Zero-point energy of ²⁸Si⁷⁹Br from local energies

The ²Π state of ²⁸Si⁷⁹Br, not rotating and with electron spin ignored, is modelled in cm⁻¹ on the whole line by

H = −1.6 d²/dx² + V, V = 27820y² − 200y³ + 2800y⁴, y = 1 − e⁻ˣ < 1.

Here x = 1.4(r − 2.24) for a bond length r in Å, and the reduced mass 20.655 u gives the kinetic coefficient K = 1.6. V was fitted to CCSD(T)/def2-TZVPP energies from 2.02 to 2.60 Å (rms error 2 cm⁻¹ about its unrounded minimum) and made to keep a single well outside that range; the rounded numbers define H.

Enclose the lowest eigenvalue E₀, and test the spectroscopic formulas for ²⁸Si⁷⁹Br against it. All claims are about this model, not about experiment.

Bounds, including any figure marked "at least", are rounded outwards (lower ones down, upper ones up). Slacks and percentages come from the printed numbers.

Expanding, V = 27820(x² − 1.007x³ + 0.6948x⁴ + …). Perturbation theory then gives levels Y₀₀ + ωₑ(v + ½) − ωₑxₑ(v + ½)², with ωₑ = 2√(1.6·27820) = 421.957344, ωₑxₑ = 1.375856 and Dunham's constant Y₀₀ = 0.061808.

A Morse curve D(y − η)² has levels (2v + 1)√(KD)(1 − η) − K(v + ½)². With D = 27837 and η = 1.3×10⁻⁵, V minus that curve is about −4.704×10⁻⁶ + 0.7238y − 17y² − 200y³ + 2800y⁴, which is at least −0.039 (lowest at y = 0.081). So

E₀ ≥ √(1.6·27837)·0.999987 − 1.6/4 − 0.039 ≥ 210.601.

For A = d/dx + W(y), H = K A†A + U with U = V − KW² + K(1 − y)dW/dy, so E₀ ≥ min U. A linear W repeats the Morse comparison. A term wy² in W would cancel the −200y³ at w ≈ −0.474, and keeps U bounded below for |w| < √(2800/1.6) = 41.8. Take

W = −0.5036 + 131.91y − 0.48y²,
U ≈ 210.6502 − 0.0164y − 19.63y² + 2.614y³ + 2800y⁴.

U has minima 210.6162 at y = −0.059 and 210.6154 at y = 0.059, so E₀ ≥ 210.615. That removes 15% of the Morse bound's slack. It is still 0.081 under the best upper bound below, 210.6960377. In an uncertified grid solution the discarded K⟨A†A⟩ accounts for 8.9×10⁻⁵ cm⁻¹, and the rest is the mean of U above the bound.

From above, take φ = exp(−131.5x − 132e⁻ˣ). Integrating by parts, 264⟨yⁿ⁺¹⟩ = (1 − n)⟨yⁿ⟩ + n⟨yⁿ⁻¹⟩, so ⟨y⟩ = 0.003788, ⟨y²⟩ = 0.003787878788, ⟨y³⟩ = 1.4348×10⁻⁵ and ⟨y⁴⟩ = 4.293538×10⁻⁵. The kinetic energy is 1.6·131.5/2, and

E₀ ≤ ⟨H⟩ ≈ 105.2000000 + 105.3787879 − 0.0028696 + 0.1202191, at most 210.696138.

The local energy Hφ/φ ≈ 210.8 − 58.4y² − 200y³ + 2800y⁴ has variance σ² = 0.092706. Also V ≥ 27900y² − 2, which puts E₁ above 628.2. Temple's inequality, E₀ ≥ ⟨H⟩ − σ²/(E₁ − ⟨H⟩), then lowers ⟨H⟩ by 0.092706/(628.2 − 210.696138) ≈ 0.0002220, to E₀ ≥ 210.695915.

Now multiply φ by a polynomial F(y). Any positive ψ gives Barta's bound E₀ ≥ min Hψ/ψ, which is the factorization with W = −ψ′/ψ; a linear program chooses F for it. Temple's bound uses the F of lowest energy (Ritz's). Each slack is the distance below 210.6960377, relative to the anharmonic shift |E₀ − ωₑ/2| = 0.283.

degree ≤ | Barta | slack | Temple | slack | Ritz (upper) | time
0 | 210.17 | 186% | 210.695915 | 0.043% | 210.696138 | 200 ms
2 | 210.59 | 37% | 210.69592 | 0.042% | 210.696077 | 400 ms
4 | 210.620 | 27% | 210.6960364 | 0.00046% | 210.6960380 | 500 ms
6 | 210.6940 | 0.72% | 210.6960376 | 3.5×10⁻⁵% | 210.6960377 | 700 ms
8 | 210.695977 | 0.021% | 210.6960376 | 3.5×10⁻⁵% | 210.6960377 | 1.4 s

Barta's certificate for degree ≤ 4 is F = 1 + 0.00375y + 0.045y² + 0.2y³ + 0.05y⁴. Its local energy dips to 210.6203 at y = −0.062 and 210.6212 at y = 0.059, while φ has an rms width of 0.061 in y. Sturm's theorem shows that neither F nor (H − 210.62)(Fφ)/φ has a root with y ≤ 1.

Barta's bound passes Temple's for φ alone at degree 8. For ²⁸Si⁷⁹Br the best enclosure is 210.6960376 ≤ E₀ ≤ 210.6960377 cm⁻¹. Hence ωₑ/2 = 210.979 is too high by at least 0.28, ωₑ/2 − ωₑxₑ/4 = 210.6347 is too low by at least 0.061 and ωₑ/2 − ωₑxₑ/4 + Y₀₀ = 210.696516 is too high by at least 0.00047.

Gaps and ratios use the printed bounds unless stated. Intermediate decimals and uncertified values are each rounded from full precision. The final lower bound is the table's at degree 6, and the worked certificates are lower rungs.